The anatomy of a DQG certificate for H₂AlSH, (12e, 11o)

The model geometry is Cs, with these bond lengths in Å: Al–S 2.22; Al–H1, Al–H2 1.59; S–H3 1.35. Angles: H1–Al–S 120°, H3–S–Al 93°. Dihedral: H1–Al–S–H3 90°. H is the Coulomb Hamiltonian of 12 electrons in the 11 natural orbitals of a ¹A′ CASSCF/cc-pVDZ solution, with 10 inner orbitals (8 a′, 2 a″) kept full. This finite model is defined by its integrals in double precision, and its lower bounds say nothing about the continuum.

Orbitals (Cs labels; main atomic weights; outer means beyond the valence shells):
1 (a′): σ(Al–S, S–H3); S 3s 65%, H3 1s 13%
2 (a′): σ(Al–H); H1/H2 1s 50%, Al 3s 34%
3 (a″): σ(Al–H); H1/H2 1s 61%, Al 3p 38%
4 (a″): S 3p
5 (a′): σ(S–H3); S 3p 59%, H3 1s 29%
6 (a′): on S; S 3p 74%, S 3s 16%
7 (a′): σ*(S–H3); H3 1s 37%, S 3p 35%, non-valence 15%
8 (a′): partly outer
9 (a″), 10 (a′): outer S d
11 (a′): σ*(Al–H); H1/H2 1s 32%, Al 3s 19%, non-valence 29%

The determinant Φ with occupations |22222200000⟩ lies at −641.2154 hartree. E is H's lowest singlet eigenvalue, in millihartree (mEh) from there, and −E will be called the correlation energy. Which spin and symmetry blocks of the D, Q and G conditions carry the lower bound, and which squares hold its slack?

Energy bounds are rounded outwards (lower ones down, upper ones up). The gaps and percentages that follow come from the printed numbers, except the channels' shares in Φ and Ψ, which are rounded to add up to 100%.

⟨H⟩ is linear in the one- and two-electron density matrices (the moments), so its minimum under conditions that every state obeys is a lower bound, here certified in interval arithmetic. The minimizing moments are called the optimum. With annihilators a, occupations n = a†a and their total N, ⟨B†B⟩ ≥ 0 for any linear combination B of monomials aa (D), a†a† (Q) or a†a (G). The moments are spin-invariant, and obey the sum rules ⟨X(N − 12)⟩ = ⟨XS_z⟩ = 0 for X = 1 or a†a. So the 12 electrons form 21 singlet and 45 triplet pairs, and the 10 holes 15 and 30. The singlet operators are P(p,q) = (a_p↑a_q↓ + a_q↑a_p↓)/√2, P(p,p) = a_p↑a_p↓ and C(p,q) = (a†_p↑a_q↑ + a†_p↓a_q↓)/√2, and the triplets are represented by R(p,q) = a_p↑a_q↑ and M(p,q) = a†_p↑a_q↓. Each condition thus splits into a singlet and a triplet channel, which are matrices with a row for each operator.

Full CI (30,744 ¹A′ functions) gives a state Ψ with the leading weights |22222200000⟩ 0.948, |22220220000⟩ 0.0057, |22221110010⟩ 0.0045, |22212101100⟩ 0.0036, |22222020000⟩ 0.0027, |22212110100⟩ 0.0024 and occupations 1.997, 1.994, 1.988, 1.977, 1.972, 1.965, 0.033, 0.022, 0.020, 0.016, 0.015. Ψ proves E ≤ −81.6 and is numerically exact, so a lower bound's gap to that is its own slack. DQG gives E ≥ −103.2 in 6.8 s, a gap of 21.6 mEh, or 26% of the correlation energy.

The multipliers found write H − L = Σ w B†B, with L the bound and w ≥ 0 in mEh, up to the sum rules and the spin average. So in Φ the squares add up to −L = 103.2 mEh. These are the largest, with the leading terms of each normalized B (all such details are uncertified).
block | terms of B that annihilate Φ | its other terms | w | ⟨B†B⟩ in Φ | product
G singlet A′ | 0.37 C(4,9) + 0.31 C(6,8) + 0.27 C(11,11) + … | 0.30 C(3,3) + 0.28 C(2,2) − 0.20 C(6,6) − 0.14 C(4,4) − 0.12 C(1,1) + … | 1057 | 0.017 | 18.0
G singlet A′ | 0.63 C(5,7) + 0.43 C(6,10) + 0.35 C(6,7) + … | 0.10 C(7,5) − 0.09 C(5,5) + 0.07 C(10,6) + 0.06 C(7,6) − 0.05 C(10,5) + … | 625 | 0.024 | 15.0
Q singlet A′ | 0.65 P†(1,1) + 0.50 P†(6,6) + 0.36 P†(5,5) + … | 0.08 P†(7,7) + 0.06 P†(10,10) + 0.06 P†(9,9) + 0.06 P†(8,8) + 0.03 P†(8,11) + … | 668 | 0.018 | 12.0
G singlet A″ | 0.59 C(6,9) − 0.58 C(4,8) − 0.36 C(4,11) + … | −0.09 C(8,4) + 0.08 C(9,6) − 0.05 C(11,4) − 0.04 C(9,5) + 0.03 C(7,4) + … | 608 | 0.020 | 12.2
That is 55% of the sum.

In Ψ they add up to the gap, and the bound would be exact if every B annihilated Ψ. These are the largest there.
block | terms of B that annihilate Φ | its other terms | w | ⟨B†B⟩ in Ψ | product
G singlet A′ | 0.37 C(4,9) + 0.31 C(6,8) + 0.27 C(11,11) + … | 0.30 C(3,3) + 0.28 C(2,2) − 0.20 C(6,6) − 0.14 C(4,4) − 0.12 C(1,1) + … | 1057 | 0.00089 | 0.941
G triplet A′ | 0.65 M(1,6) − 0.28 M(5,5) + 0.28 M(6,6) + … | 0.03 M(7,5) − 0.02 M(9,4) − 0.01 M(8,5) − 0.01 M(8,6) + … | 584 | 0.0015 | 0.876
G singlet A′ | 0.37 C(5,6) − 0.32 C(5,10) − 0.31 C(9,9) + … | 0.26 C(5,5) − 0.22 C(4,4) − 0.09 C(1,1) + … | 239 | 0.0034 | 0.813
G singlet A′ | 0.42 C(4,9) − 0.31 C(5,10) − 0.31 C(11,11) + … | −0.27 C(3,3) − 0.23 C(2,2) + 0.19 C(5,5) + 0.16 C(1,1) + 0.10 C(4,4) + … | 556 | 0.0014 | 0.778
That is 16% of the sum.

Each channel's share of those two sums, over all its squares before rounding, and the bound without it:
channel | rows | in Φ | in Ψ | E ≥ without it | factor on the gap
D singlet | 66 | 12% | 11% | −107.3 | ×1.19
D triplet | 55 | < 1% | 7% | −104.0 | ×1.04
Q singlet | 66 | 22% | 14% | −117.2 | ×1.65
Q triplet | 55 | < 1% | 3% | −103.7 | ×1.02
G singlet | 121 | 59% | 37% | −394 | ×14.5
G triplet | 121 | 7% | 28% | −115.5 | ×1.57

Without the G singlet, the optimum violates G, for example on orbitals 7 [σ*(S–H3)] and 10 [outer S d]. Take B₁ = a†₇↑a₁₀↑ and B₂ = a†₇↓a₁₀↓.
rounded mean of | Ψ | optimum
B₁†B₁ = (1−n₇↑)n₁₀↑ = n₁₀↑ − n₇↑n₁₀↑ | 0.006 | 0.005
B₂†B₂ = (1−n₇↓)n₁₀↓ = n₁₀↓ − n₇↓n₁₀↓ | 0.006 | 0.005
B₁†B₂ = a†₁₀↑a₇↑a†₇↓a₁₀↓ = −a†₇↓a†₁₀↑a₁₀↓a₇↑ | 0.000 | −0.031
In the last column the cross term's size exceeds the Cauchy–Schwarz limit √(0.005×0.005) = 0.005. For B = B₁ + B₂, ⟨B†B⟩ = 0.005 + 0.005 − 2×0.031 = −0.052, against 0.012 in Ψ.

Without the Q singlet, the optimum violates Q, for example on orbitals 4 [S 3p], 5 [σ(S–H3)] and 7 [σ*(S–H3)]. Take B₁ = a†₇↑a†₇↓, B₂ = a†₅↑a†₅↓ and B₃ = a†₄↑a†₄↓.
rounded mean of | Ψ | optimum
B₁†B₁ = (1−n₇↑)(1−n₇↓) = 1 − n₇↑ − n₇↓ + n₇↑n₇↓ | 0.977 | 0.974
B₂†B₂ = (1−n₅↑)(1−n₅↓) = 1 − n₅↑ − n₅↓ + n₅↑n₅↓ | 0.008 | 0.010
B₃†B₃ = (1−n₄↑)(1−n₄↓) = 1 − n₄↑ − n₄↓ + n₄↑n₄↓ | 0.006 | 0.008
B₁†B₂ = a₇↓a₇↑a†₅↑a†₅↓ = a†₅↑a†₅↓a₇↓a₇↑ | −0.076 | −0.098
B₁†B₃ = a₇↓a₇↑a†₄↑a†₄↓ = a†₄↑a†₄↓a₇↓a₇↑ | −0.012 | −0.027
B₂†B₃ = a₅↓a₅↑a†₄↑a†₄↓ = a†₄↑a†₄↓a₅↓a₅↑ | 0.003 | −0.008
For B = B₁ + 6B₂ + 4B₃, the last column gives ⟨B†B⟩ = 0.974 + 36×0.010 + 16×0.008 − 12×0.098 − 8×0.027 − 48×0.008 = −0.314, against 0.497 in Ψ.

Without the G triplet, the optimum violates G, for example on orbitals 4 [S 3p] and 9 [outer S d]. Take B₁ = a†₉↑a₉↓ and B₂ = a†₄↑a₄↓.
rounded mean of | Ψ | optimum
B₁†B₁ = (1−n₉↑)n₉↓ = n₉↓ − n₉↑n₉↓ | 0.0057 | 0.0046
B₂†B₂ = (1−n₄↑)n₄↓ = n₄↓ − n₄↑n₄↓ | 0.0055 | −0.0001
B₁†B₂ = a†₉↓a₉↑a†₄↑a₄↓ = a†₄↑a†₉↓a₉↑a₄↓ | −0.0031 | −0.0062
The last column's −0.0001 for B₂ is already impossible, and the cross term makes it worse. For B = B₁ + B₂, ⟨B†B⟩ = 0.0046 − 0.0001 − 2×0.0062 = −0.0079, against 0.0050 in Ψ.

Without the D singlet, the optimum violates D, for example on orbitals 6 [on S], 7 [σ*(S–H3)] and 9 [outer S d]. Take B₁ = a₆↓a₆↑, B₂ = a₇↓a₇↑ and B₃ = a₉↓a₉↑.
rounded mean of | Ψ | optimum
B₁†B₁ = n₆↑n₆↓ | 0.9743 | 0.9769
B₂†B₂ = n₇↑n₇↓ | 0.0099 | 0.0111
B₃†B₃ = n₉↑n₉↓ | 0.0042 | 0.0063
B₁†B₂ = a†₆↑a†₆↓a₇↓a₇↑ | −0.0516 | −0.0615
B₁†B₃ = a†₆↑a†₆↓a₉↓a₉↑ | −0.0373 | −0.0551
B₂†B₃ = a†₇↑a†₇↓a₉↓a₉↑ | 0.0029 | −0.0076
For B = B₁ + 5B₂ + 6B₃, the last column gives ⟨B†B⟩ = 0.9769 + 25×0.0111 + 36×0.0063 − 10×0.0615 − 12×0.0551 − 60×0.0076 = −0.2510, against 0.5834 in Ψ.

Without the D triplet, the optimum violates D, for example on orbitals 4 [S 3p], 6 [on S], 8 [partly outer], 9 [outer S d] and 11 [σ*(Al–H)]. Take B₁ = a₉↑a₆↑, B₂ = a₁₁↑a₄↑ and B₃ = a₈↑a₄↑.
rounded mean of | Ψ | optimum
B₁†B₁ = n₆↑n₉↑ | 0.0056 | 0.0049
B₂†B₂ = n₄↑n₁₁↑ | 0.0063 | 0.0048
B₃†B₃ = n₄↑n₈↑ | 0.0065 | 0.0047
B₁†B₂ = a†₆↑a†₉↑a₁₁↑a₄↑ | −0.0014 | −0.0019
B₁†B₃ = a†₆↑a†₉↑a₈↑a₄↑ | −0.0029 | −0.0048
B₂†B₃ = n₄↑a†₁₁↑a₈↑ | −0.0020 | −0.0018
For B = B₁ + B₂ + B₃, the last column gives ⟨B†B⟩ = 0.0049 + 0.0048 + 0.0047 − 2×0.0019 − 2×0.0048 − 2×0.0018 = −0.0026, against 0.0058 in Ψ.

Dropping a single symmetry block of G gives these lower bounds, and factors on the gap.
symmetry | rows | singlet | triplet
A′ | 73 | −361 (×12.9) | −114.2 (×1.51)
A″ | 48 | −135.8 (×2.51) | −104.2 (×1.05)